Inner projections for two particles on a sphere, with van der Waals repulsion

Two spin-½ fermions on the surface of a sphere in ℝ³ have H = −½(∇₁² + ∇₂²) + V, with V = 50/r⁶ along the chord r, for unit radius. E is the second level of symmetry ¹D°, whose states are functions of r times (x₁y₂ − x₂y₁)(z₁ − z₂) + (x₁z₂ − x₂z₁)(y₁ − y₂).

Bounds are rounded outwards (lower ones down, upper ones up). Gaps come from the printed numbers.

Write the state as f(r) times the free state with orbital momenta 1 and 2. On f, H = 4 + K + V, and means ⟨…⟩ have the weight r⁵(4 − r²) on [0, 2]. Here Krᵏ = ¼k(k + 8) rᵏ − k(k + 4) rᵏ⁻², so Kr = −5/r + (9/4)r and Kr² = −12 + 5r². Its levels are 0, 5, 12, 21, … ⟨Krᵏ⟩ = 0 and ⟨r⟩ = 32/21 give ⟨r⁻¹⟩ = 24/35, ⟨r²⟩ = 12/5, ⟨r³⟩ = 128/33, ⟨r⁴⟩ = 32/5, ⟨r⁵⟩ = 1536/143, ⟨r⁶⟩ = 128/7, ⟨r⁷⟩ = 2048/65, ⟨r⁸⟩ = 384/7, ⟨r⁹⟩ = 8192/85 and ⟨r¹⁰⟩ = 512/3.

Schwarz's inequality gives V ≥ |g⟩⟨g|/⟨g²/V⟩ for any g. Choosing g = (K − ε)f makes this weaker repulsion solvable: it lifts as many of K's levels above ε as the quadratic form G = ⟨fg⟩ + ⟨g²/V⟩ has negative directions. Try f = 1 − (5/12)r², with Kf = 5 − (25/12)r² and 1/V = r⁶/50:
⟨f²⟩ = ⟨1 − (5/6)r² + (25/144)r⁴⟩ = 1 − 2 + 10/9 = 1/9
⟨r⁶f²⟩ = ⟨r⁶ − (5/6)r⁸ + (25/144)r¹⁰⟩ = 128/7 − 320/7 + 800/27 = 416/189.
So G = (208/4725)(ε − 5)² − (1/9)(ε − 5), negative from 5.000 to 7.524. Hence E − 4 ≥ 7.524.

At ε = 11.99, one of two levels must be lifted:
f = 1 − 1.05r + 0.268r²
g = 5.25/r − 15.206 + 10.227r − 1.87332r²
⟨fg⟩ ≈ ⟨5.25/r − 20.7185 + 27.6003r − 16.686878r² + 4.707822r³ − 0.50204976r⁴⟩ ≈ −0.06188
⟨g²/V⟩ ≈ ⟨0.55125r⁴ − 3.19326r⁵ + 6.7721187r⁶ − 6.6138677r⁷ + 3.2312587r⁸ − 0.76633775r⁹ + 0.070186556r¹⁰⟩ ≈ 0.05289.
G ≈ −0.00899 < 0, so E − 4 ≥ 11.99. Bazley's projection on 2, 3, 4, 8 and 16 of K's eigenfunctions gives 12.000, 12.193, 12.624, 12.7683 and 12.7696334.

Building f from the first n of 1, r, r², …, with Rayleigh–Ritz in r, r², r³, …, encloses E − 4. Gaps are relative to V's shift of this level, about 7.77.
n | lower | upper | gap | time
3 | 11.99 | 19.39 | 95% | 20 ms
4 | 12.43 | 13.17 | 9.5% | 20 ms
6 | 12.765 | 12.787 | 0.28% | 30 ms
8 | 12.7691 | 12.7709 | 0.023% | 40 ms
12 | 12.769613 | 12.769670 | 0.00073% | 60 ms
16 | 12.7696344 | 12.7696360 | 2.1×10⁻⁵% | 0.12 s
24 | 12.7696346483 | 12.7696346504 | 2.7×10⁻⁸% | 0.27 s
So 16.7696346483 ≤ E ≤ 16.7696346504.